One electron in BHe₃¹⁰⁺, with neighbouring nuclei 1.2 bohr apart

Nuclei of charges 5, 2, 2 and 2 are fixed with the last three 1.2 bohr from the first, in a plane at 120°. In atomic units and in the continuum, an electron has h = −∇²/2 − Σ Zₖ/rₖ. Bound its lowest level E.

Final and intermediate bounds are rounded outwards (lower ones down, upper ones up), with their coefficients rounded in the safe direction and distances between nuclei down. Gaps come from the printed bounds.

1. The united atom. With kinetic shares 5/11, 2/11, 2/11, 2/11, h is an average of atoms of charge 11, so E ≥ −11²/2 = −60.5.

2. A ball around each nucleus. For any vector field F, −∇² ≥ div F − F². Take F outward, of size Z(1 − x²) with x = r/a, in disjoint balls of radius a, and zero outside. In a ball that leaves the potential −W, with W ≤ Z²(1 − x²)²/2 + 2Zx/a + Σ Zₖ/(dₖ − ax), summed over the other nuclei at distances dₖ. That sum is convex, so it lies below its chord. The resulting quartic is convex for x ≥ 0.6, and below that x² − x⁴/2 ≥ 0.82x². Outside the balls the attraction is harmonic, so it peaks on a surface, where it's below W. Hence E ≥ −max W.
Nucleus 1, a = 0.66: the chord runs from 6/1.2 = 5 to 6/0.54 ≤ 11.12, so
W ≤ 17.5 + 21.28x − 25x² + 25x⁴/2 ≤ max(17.5 + 21.28²/(4·20.5), 26.28) = 26.28.
Nuclei 2, 3 and 4, a = 0.54: the chord runs from 5/1.2 + 4/2.078 ≤ 6.092 to 5/0.66 + 4/1.538 ≤ 10.18, so
W ≤ 8.092 + 11.50x − 4x² + 2x⁴ ≤ max(8.092 + 0.6·11.50 − 0.36·3.28, 17.592) ≤ 17.60.
So E ≥ −26.28.

3. A trial state. Put e^(−s) at nucleus 1, with s = 5r. Its kinetic energy is (1/2)·5², and its potential is 5·v(s), with v = 1/s − (1/s + 1)e^(−2s).
Charge 5 at the centre: v = 1.
Charge 6 at distance 1.2: s = 6 and v ≥ 0.16665.
So E ≤ (1/2)·5² − 5·(5 + 6·0.16665) ≤ −17.49.

Result: −26.28 ≤ E ≤ −17.49. Relative to the trial state's total binding, 17.49, the gaps are 246% (united atom) and 50.3% (balls). The nuclei repel by 30/1.2 + 12/(1.2√3) ≥ 30.77, so the total is at least 4.49, above the −25/2 of separated nuclei.

Second case. Nuclei of charges 5, 2, 2 and 2 are fixed with the last three 2 bohr from the first, in a plane at 120°.

1. The united atom. As in the last case.

2. A ball around each nucleus.
Nucleus 1, a = 1.1: the chord runs from 6/2 = 3 to 6/0.9 ≤ 6.667, so
W ≤ 15.5 + 12.76x − 25x² + 25x⁴/2 ≤ max(15.5 + 12.76²/(4·20.5), 15.76) ≤ 17.49.
Nuclei 2, 3 and 4, a = 0.9: the chord runs from 5/2 + 4/3.464 ≤ 3.655 to 5/1.1 + 4/2.564 ≤ 6.106, so
W ≤ 5.655 + 6.896x − 4x² + 2x⁴ ≤ max(5.655 + 0.6·6.896 − 0.36·3.28, 10.551) ≤ 10.56.
So E ≥ −17.49.

3. A trial state. Put e^(−s) at nucleus 1, with s = 5r. Its kinetic energy is (1/2)·5², and its potential is 5·v(s), with v = 1/s − (1/s + 1)e^(−2s).
Charge 5 at the centre: v = 1.
Charge 6 at distance 2: s = 10 and v ≥ 0.099999.
So E ≤ (1/2)·5² − 5·(5 + 6·0.099999) ≤ −15.49.

Result: −17.49 ≤ E ≤ −15.49. Relative to the trial state's total binding, 15.49, the gaps are 291% (united atom) and 12.9% (balls). The nuclei repel by 30/2 + 12/(2√3) ≥ 18.46, so the total is at least 0.97, above the −25/2 of separated nuclei.

Third case. Nuclei of charges 5, 2, 2 and 2 are fixed with the last three 3 bohr from the first, in a plane at 120°.

1. The united atom. As in the last case.

2. A ball around each nucleus.
Nucleus 1, a = 1.65: the chord runs from 6/3 = 2 to 6/1.35 ≤ 4.445, so
W ≤ 14.5 + 8.506x − 25x² + 25x⁴/2 ≤ max(14.5 + 8.506²/(4·20.5), 10.506) ≤ 15.39.
Nuclei 2, 3 and 4, a = 1.35: the chord runs from 5/3 + 4/5.196 ≤ 2.437 to 5/1.65 + 4/3.846 ≤ 4.071, so
W ≤ 4.437 + 4.597x − 4x² + 2x⁴ ≤ max(4.437 + 0.6·4.597 − 0.36·3.28, 7.034) ≤ 7.04.
So E ≥ −15.39.

3. A trial state. Put e^(−s) at nucleus 1, with s = 5r. Its kinetic energy is (1/2)·5², and its potential is 5·v(s), with v = 1/s − (1/s + 1)e^(−2s).
Charge 5 at the centre: v = 1.
Charge 6 at distance 3: s = 15 and v ≥ 0.066666.
So E ≤ (1/2)·5² − 5·(5 + 6·0.066666) ≤ −14.49.

Result: −15.39 ≤ E ≤ −14.49. Relative to the trial state's total binding, 14.49, the gaps are 318% (united atom) and 6.2% (balls). The nuclei repel by 30/3 + 12/(3√3) ≥ 12.30, so the total is at least −3.09, above the −25/2 of separated nuclei.